Quantum Max Cut on a graph with 6 vertices and 8 edges, with weights

On 6 qubits, hᵢⱼ = (1 − SWAPᵢⱼ)/2 projects on a singlet. Bound the top eigenvalue λ of Σ w hᵢⱼ over the 8 edges:
w = 3 on 3–4
w = 2 on 1–2, 2–3, 2–6, 4–6
w = 1 on 2–5, 4–5, 5–6

Bounds are rounded outwards (lower ones down, upper ones up). Percentages come from the printed bounds, and the share of λ that the matching achieves is rounded down.

Any state's score bounds λ from below. A maximum cut, {1,3,5,6} | {2,4}, misses 5–6, and scores 13/2 as a product state. Singlets on the matching 1–2, 3–4, 5–6 leave 1/4 on the other edges, and score 6 + 8/4 = 8.

From above, a star of d edges has Σh ≤ (d+1)/2, so the positive parts of 2⟨h⟩ − 1 form a fractional matching. Its dual, yᵢ + yⱼ ≥ w with y = 2 on {2,4} and 1 on {3,5} (0 elsewhere), gives λ ≤ (14 + 6)/2 = 10.

Squares of Hermitian operators are nonnegative, and expand by h² = h and {hᵢⱼ, hᵢₖ} = (hᵢⱼ + hᵢₖ − hⱼₖ)/2.
  (10 − 6h₁₂ − 4(h₂₃ + h₂₆) − h₂₅)² = 100 − 57h₁₂ − 42(h₂₃ + h₂₆) − 12(h₂₅ + h₁₃ + h₁₆) − 3h₁₅ − 2(h₃₅ + h₅₆) − 8h₃₆, weight 9
  (6 − 3h₂₃ − 5h₃₄)² = 36 − 19.5h₂₃ − 27.5h₃₄ − 7.5h₂₄, weight 8
  (9 − 6h₃₄ − 2h₄₅ − 5h₄₆)² = 81 − 51h₃₄ − 21h₄₅ − 45h₄₆ − 6h₃₅ − 15h₃₆ − 5h₅₆, weight 11
  (3 − 2(h₂₅ + h₂₆ + h₅₆))² = 9 − 6(h₂₅ + h₂₆ + h₅₆), weight 26
  (3 − 2(h₄₅ + h₄₆ + h₅₆))² = 9 − 6(h₄₅ + h₄₆ + h₅₆), weight 6
The weighted sum is ≥ 0, with constant 9×100 + 8×36 + 11×81 + 26×9 + 6×9 = 2367. Dropping non-edges, each coefficient of −h should reach 267w:
  1–2: 9×57 = 513, short by 21
  2–3: 9×42 + 8×19.5 = 534
  2–5: 9×12 + 26×6 = 264, short by 3
  2–6: 9×42 + 26×6 = 534
  3–4: 8×27.5 + 11×51 = 781, short by 20
  4–5: 11×21 + 6×6 = 267
  4–6: 11×45 + 6×6 = 531, short by 3
  5–6: 9×2 + 11×5 + 26×6 + 6×6 = 265, short by 2
Since h ≤ 1, λ ≤ (2367 + 49)/267 < 9.0487.

Diagonalization certifies 8.55729 ≤ λ ≤ 8.55730. Measured from the lower end, the stars are 17% off and these squares 5.7%. At level k of a hierarchy, a semidefinite program finds the best sum of squares of degree-k polynomials in Paulis or swaps:
  Pauli level 1 (15 moments): λ ≤ 12.5001, 46% off
  swap level 1 (60 moments): λ ≤ 8.5931, 0.42% off
  Pauli level 2 (60 moments): λ ≤ 8.5692, 0.14% off
  swap level 2 (75 moments, 0.2 s): λ ≤ 8.55730, <0.001% off

Uncertified ⟨h⟩ at swap level 1 (in brackets, the top eigenstate): 0.68 (0.65) on 1–2, 0.57 (0.59) on 2–3, 0.37 (0.47) on 2–5, 0.67 (0.70) on 2–6, 0.83 (0.80) on 3–4, 0.38 (0.45) on 4–5, 0.61 (0.66) on 4–6, 0.28 (0.05) on 5–6.

Total spin 3 scores 0. For each lower total spin S, the top eigenvalue, and its bound from swap level 1 with ⟨hS²⟩ = S(S+1)⟨h⟩ imposed:
  S = 2, irrep [5,1], dimension 6 − 1 = 5: 5.278; bound 5.279
  S = 1, irrep [4,2], dimension 15 − 6 = 9: 8.557; bound 8.564
  S = 0, irrep [3,3], dimension 20 − 15 = 5: 8.486; bound 8.486
Only S = 1 has a bound reaching λ.

By the printed squares alone, the matching achieves 8/9.0487 ≥ 88.4% of λ.